Closed-form bounds for a benzenoid C₃₄H₂₀ hydrocarbon of eight rings in the Hubbard model

The molecule is C₃₄H₂₀, with the SMILES c1ccc2c(c1)ccc1c2c2ccccc2c2c3ccccc3c3ccc4ccccc4c3c12. Its 34 carbons, numbered in that order, have one π orbital each, and the 41 bonds are 1–2–3–4–5–6, 7–8–…–34, 1–6, 4–10, 5–7, 9–34, 11–16, 17–34, 18–23, 24–33 and 27–32. The Hamiltonian is H = −t Σ hᵢⱼ + U Σ nᵢ↑nᵢ↓, where hᵢⱼ = Σσ (c†ᵢσ cⱼσ + h.c.) hops along a bond. Here t = 1 and U = 6, so energies are in units of t.

We bracket E₀, the lowest energy of this finite lattice model with 34 π electrons, from the bond graph and its spectrum. Working figures are rounded, while bounds come from interval arithmetic.

Bounds are rounded outwards (lower ones down, upper ones up), and working figures to the nearest. Gaps and percentages come from the printed bounds.

The graph is bipartite, with the 17 atoms 1, 3, 5, 8, 10, 12, 14, 16, 18, 20, 22, 24, 26, 28, 30, 32 and 34 on one sublattice and 17 on the other, so by Lieb's theorem the ground state has spin 0. Its adjacency matrix A has no zero eigenvalues, and the eigenvalues are ±x, where y = x² solves y¹⁷ − 41y¹⁶ + 758y¹⁵ − … − 3600 = 0. So x = 2.6575, 2.3994, 2.2166, 2.0791, 1.8425, 1.6631, 1.5565, 1.4142, 1.3553, 1.2355, 1.0999, 1 (twice), 0.8312, 0.7549, 0.5424 and 0.4829. Dropping the repulsion gives E₀ ≥ −2Σx ≥ −48.263.

Langer and Mattis's bound splits H − 51 by spin, into two copies of Tσ + 1.5Σsᵢ(nᵢσ − ½), where Tσ is one spin's hopping and sᵢ = 2nᵢ,−σ − 1 = ±1 is conserved. With s the diagonal matrix of those signs, each is at least −½tr√(A² + 2.25 − 1.5(As + sA)). Changing sign on one sublattice reverses only the last term, so by concavity it can be dropped:
E₀ ≥ 51 − tr√(A² + 2.25) ≈ 51 − 2(3.0516 + 2.8297 + 2.6764 + 2.5637 + 2.3759 + 2.2396 + 2.1616 + 2.0615 + 2.0216 + 1.9433 + 1.8600 + 2×1.8028 + 1.7149 + 1.6792 + 1.5951 + 1.5758) = −20.9110, and the certified bound is E₀ ≥ −20.912.

Counting closed walks avoids the eigenvalues. From tr A² = 82, Jensen's inequality gives E₀ ≥ 51 − 34√(41/17 + 2.25) ≥ −22.410. The graph has 41 bonds, 62 two-bond paths, 98 three-bond paths, 14 three-armed stars and eight 6-cycles, so tr A⁴ = 2×41 + 4×62 = 330 and tr A⁶ = 2×41 + 12×62 + 6×98 + 12×14 + 12×8 = 1678. The Gauss rule with these moments of y = x² has nodes at the roots of 562y² − 3749y + 3587, 1.1577 and 5.5131, with weights 24.2103 and 9.7897. It can only overestimate √(y + 2.25), whose fourth derivative is negative, so E₀ ≥ −20.969, which recovers 96% of the 1.498 that Jensen lost.

For upper bounds, let the two spins fill the negative levels of −A with opposite staggered potentials ±Δ. At Δ = 2.6, with ω = √(x² + Δ²), each eigenvalue ±x contributes −x²/ω to the hopping energy and Δ/ω to the total staggered moment.

x | eigenvalues | ω | x²/ω | Δ/ω
2.6575 | 2 | 3.7178 | 1.8996 | 0.6993
2.3994 | 2 | 3.5380 | 1.6272 | 0.7349
2.2166 | 2 | 3.4166 | 1.4381 | 0.7610
2.0791 | 2 | 3.3291 | 1.2984 | 0.7810
1.8425 | 2 | 3.1867 | 1.0653 | 0.8159
1.6631 | 2 | 3.0864 | 0.8962 | 0.8424
1.5565 | 2 | 3.0303 | 0.7995 | 0.8580
1.4142 | 2 | 2.9597 | 0.6757 | 0.8785
1.3553 | 2 | 2.9320 | 0.6265 | 0.8868
1.2355 | 2 | 2.8786 | 0.5303 | 0.9032
1.0999 | 2 | 2.8231 | 0.4285 | 0.9210
1.0000 | 4 | 2.7857 | 0.3590 | 0.9333
0.8312 | 2 | 2.7296 | 0.2531 | 0.9525
0.7549 | 2 | 2.7074 | 0.2105 | 0.9603
0.5424 | 2 | 2.6560 | 0.1108 | 0.9789
0.4829 | 2 | 2.6445 | 0.0882 | 0.9832

The hopping energy is −25.3318, and the moment per atom is m = 0.87197. Each atom's double occupancy is (1 − mᵢ²)/4, and uneven moments only lower the total, so this spin-density wave's repulsion is at most 51(1 − m²) ≈ 12.2231, and E₀ ≤ −13.108. A self-consistent unrestricted determinant reaches −13.132, with |n↑ − n↓| = 0.89 (1, 2, 3, 6, 7, 8, 12, 13, 14, 15, 19, 20, 21, 22, 25, 26, 28, 29, 30, 31), 0.85 (10, 17, 33, 34) and 0.84 (4, 5, 9, 11, 16, 18, 23, 24, 27, 32) on the atoms in brackets.

A product of singlets puts the six-electron ground state on the hexagons {1, 2, 3, 4, 5, 6}, {9, 10, 11, 16, 17, 34}, {18, 19, 20, 21, 22, 23} and {24, 25, 26, 27, 32, 33} (at most −2.6485 each) and the two-electron one on 7–8, 12–13, 14–15, 28–29 and 30–31 (3 − √13 = −0.6056 each). The other 12 bonds average to zero, so E₀ ≤ −13.621.

With the product of singlets, −20.912 ≤ E₀ ≤ −13.621, a gap of 54% of that state's binding energy from separate atoms. The ground state is also a trial state at any other U′, with energy E₀ + (U′ − 6)D, where D = Σ⟨nᵢ↑nᵢ↓⟩. Langer and Mattis's bound is −34.753 at U′ = 2 and −8.285 at U′ = 19, so (−8.285 + 13.621)/13 ≤ D ≤ (−13.621 + 34.753)/4. The mean double occupancy D/34 therefore lies between 0.012 and 0.156.